Exactly solvable pieces for the spin-1/2 Heisenberg model on the stacked kagome lattice, J = (1, 1/3)

Spins 1/2 sit on the infinite stacked kagome lattice (identical layers directly above each other). Its 3D cell has three sites (A1 to A3), and A2(0,1,0) is A2 shifted by (0,1,0) cells. Each cell's nine bonds form two symmetry classes:
class 1, J₁ = 1: A1–A2, A1–A2(0,1,0), A1–A3, A1–A3(−1,1,0), A2–A3, A2–A3(−1,0,0) (in a layer, making sheets)
class 2, J₂ = 1/3: A1–A1(0,0,1), A2–A2(0,0,1), A3–A3(0,0,1) (between layers, making chains)
H = Σ J Sᵢ·Sⱼ counts each bond once, with ħ = 1. Bound the ground-state energy per site, e.

Decimal bounds are rounded outwards (lower ones down, upper ones up). Gaps and percentages come from the printed numbers.

Let cₖ be the mean of ⟨S·S⟩ over class k. The classes have 2 and 1 bonds per site, so e = 2c₁ + (1/3)c₂. An operator inequality on a small piece, averaged over its symmetry copies, constrains c₁ and c₂ in any state. Minimizing e under such constraints gives a lower bound. A piece's sites are numbered as listed, and a sum of spins shares its letter with its quantum number.

Single bonds allow −3/4 ≤ c₁, c₂ ≤ 1/4, so e ≥ −7/4, with the optimum c = (−3/4, −3/4).

Stars.
(a) On the four-arm star {A1, A2, A3, A2(0,1,0), A3(−1,1,0)}, K = S₂+S₃+S₄+S₅ and T = S₁+K give S₁·K = (1/2)T(T+1) − (1/2)K(K+1) − 3/8, with minimum −3/2 at (K, T) = (2, 3/2) (next −1 at (1, 1/2), then 0 at (0, 1/2)). Its four bonds of class 1 give 4c₁ ≥ −3/2, which the last optimum's −3 violates.
(b) On the six-arm star {A1, A2, A3, A1(0,0,1), A1(0,0,−1), A2(0,1,0), A3(−1,1,0)}, K = S₂+…+S₇ and T = S₁+K give S₁·K = (1/2)T(T+1) − (1/2)K(K+1) − 3/8, with minimum −2 at (K, T) = (3, 5/2) (next −3/2 at (2, 3/2), then −1 at (1, 1/2)). Its bonds 1–2, 1–3, 1–6, 1–7 (class 1) and 1–4, 1–5 (class 2) give 4c₁ + 2c₂ ≥ −2, which the last optimum's −9/2 violates.
By (a) and (b), e = (1/3)(4c₁) + (1/6)(4c₁ + 2c₂) ≥ −1/2 − 1/3 = −5/6, now at c = (−3/8, −1/4).

Simplices.
(c) On the triangle {A1, A2, A3}, T = S₁+S₂+S₃ gives S₁·S₂ + S₁·S₃ + S₂·S₃ = (1/2)T(T+1) − 9/8, with minimum −3/4 at T = 1/2 (next 3/4 at 3/2). Its three bonds of class 1 give 3c₁ ≥ −3/4, which the last optimum's −9/8 violates.
By (b) and (c), e = (1/6)(4c₁ + 2c₂) + (4/9)(3c₁) ≥ −1/3 − 1/3 = −2/3, now at c = (−1/4, −1/2).

Complete multipartite pieces.
(d) On the square {A1, A2(0,0,1), A2, A1(0,0,1)} (opposite corners first), K = S₁+S₂, L = S₃+S₄ and T = K+L give K·L = (1/2)T(T+1) − (1/2)L(L+1) − (1/2)K(K+1), with minimum −2 at (K, L, T) = (1, 1, 0) (next −1 at (1, 1, 1)). Its bonds 1–3, 2–4 (class 1) and 1–4, 2–3 (class 2) give 2c₁ + 2c₂ ≥ −2, which the last optimum's −3/2 satisfies.
They gain nothing, as c = (−1/4, −1/2) still satisfies the one inequality kept for these pieces.

Pieces with weighted inner bonds.
(e) On the 7-site piece {A1, A1(0,0,1), A1(0,0,−1), A2, A3, A2(0,1,0), A3(−1,1,0)}, K = S₄+S₅, L = S₆+S₇, M = S₂+S₃+K+L and T = S₁+M give 2S₁·M + S₆·S₇ + S₄·S₅ = T(T+1) − M(M+1) + (1/2)L(L+1) + (1/2)K(K+1) − 9/4, with minimum −7/2 at (K, L, M, T) = (0, 0, 1, 1/2), (0, 1, 2, 3/2) and (1, 1, 3, 5/2) (next −5/2 at (0, 1, 1, 1/2) and (1, 1, 2, 3/2)), up to swapping like groups of sites. Its bonds 1–4, 1–5, 1–6, 1–7, 4–5, 6–7 (class 1) and 1–2, 1–3 (class 2), counted with their weights, give 10c₁ + 4c₂ ≥ −7/2, which the last optimum's −9/2 violates.
By (c) and (e), e = (7/18)(3c₁) + (1/12)(10c₁ + 4c₂) ≥ −7/24 − 7/24 = −7/12, now at c = (−1/4, −1/4).

Trial states give upper bounds.
Point the spins in a plane, with A1 at 0°, A2 at 120°, A3 at 240°, and turn them by 0°, 0° and 180° per cell along the three axes. Then c₁ = (1/4)cos 120° and c₂ = (1/4)cos 180°, so e ≤ −1/3 < −0.3333.
Put A3 down and A1 and A2 up, reversing with each step along the third axis. Then 4 of 6 and 3 of 3 bonds are antiparallel, so c = (−1/12, −1/4) and e ≤ −1/4 = −0.25.
On each antiparallel bond of class 1, with i up and j down, now apply exp(−2iθ SˣᵢSʸⱼ), and write s = sin θ, u = cos θ. These gates commute, and a partner of spin S shortens a site's mean spin by u^(2S). Summing 2S over a site's partners gives m = 2 (A1, A2) and 4 (A3). With g = uᵐ⁻¹, a gated bond's ⟨S·S⟩ is multiplied by gᵢgⱼ + s(gᵢ + gⱼ), and any other's by u^(2S) for each partner that its ends don't share:
  c₁ = (1/12)u² − (1/6)u⁴ − (1/6)su − (1/6)su³
  c₂ = −(1/6)u⁴ − (1/12)u⁸
At s = 0.36, c ≈ (−0.1584, −0.1741) and e ≤ −0.3748.
Or isolate the bonds {A1, A2(0,1,0)}, {A2, A3} and {A1(0,0,1), A3(0,0,1)}, repeated by (1,0,0), (0,1,1) and (0,0,2). Rotation-averaged ground states make all other bonds vanish. So e ≤ (−3 × 3/4)/6 = −3/8 = −0.375.

Each row keeps the pieces above it, except in the last column. Gaps run from the exact fractions above to the −3/8 of the product of pieces, relative to its magnitude.
pieces added | inequalities kept for these pieces (the strongest for each left side) | e ≥ | gap | e ≥ from these and single bonds
single bonds | 4 | −1.7500 | 367% | −1.7500
stars | 6 | −0.8334 | 122% | −0.8334
simplices | 1 | −0.6667 | 78% | −0.7500
complete multipartite pieces | 1 | −0.6667 | 78% | −1.5834
pieces with weighted inner bonds | 8 | −0.5834 | 56% | −0.5834
The last column also rests on:
  6c₁ ≥ −3/2, from weights 1 (1–2, 1–3, 1–4, 1–5, 2–3, 4–5) on the bow tie {A1, A2, A3, A2(0,1,0), A3(−1,1,0)}
  for simplices, e = (1/3)c₂ + (2/3)(3c₁) ≥ −1/4 − 1/2 = −3/4
  for complete multipartite pieces, e = (5/3)c₁ + (1/6)(2c₁ + 2c₂) ≥ −5/4 − 1/3 = −19/12
  for pieces with weighted inner bonds, e = (7/36)(6c₁) + (1/12)(10c₁ + 4c₂) ≥ −7/24 − 7/24 = −7/12
Of the inequalities kept in all rows together, ten aren't printed above, as no bound in the table needs them.

So −0.5834 ≤ e ≤ −0.3750. The product of pieces, with c = (−3/16, 0), leaves slack 3/16 in (c) and 13/8 in (e). Multiplied by 7/18 and 1/12, that is 35% and 65% of the gap of 5/24. With e ≤ −3/8, single bonds and the lettered inequalities force −0.250 ≤ c₁ ≤ −0.071; c₂ ≥ −0.697.

Varying J₂ alone also uses:
  2c₂ ≥ −1, from equal weights on the two-arm star {A1, A1(0,0,1), A1(0,0,−1)}
The bound is then a broken line:
J₂ | optimal c | e ≥
0 to 4/5 | (−1/4, −1/4) | −1/2 − (1/4)J₂
4/5 to 2 | (−3/20, −1/2) | −3/10 − (1/2)J₂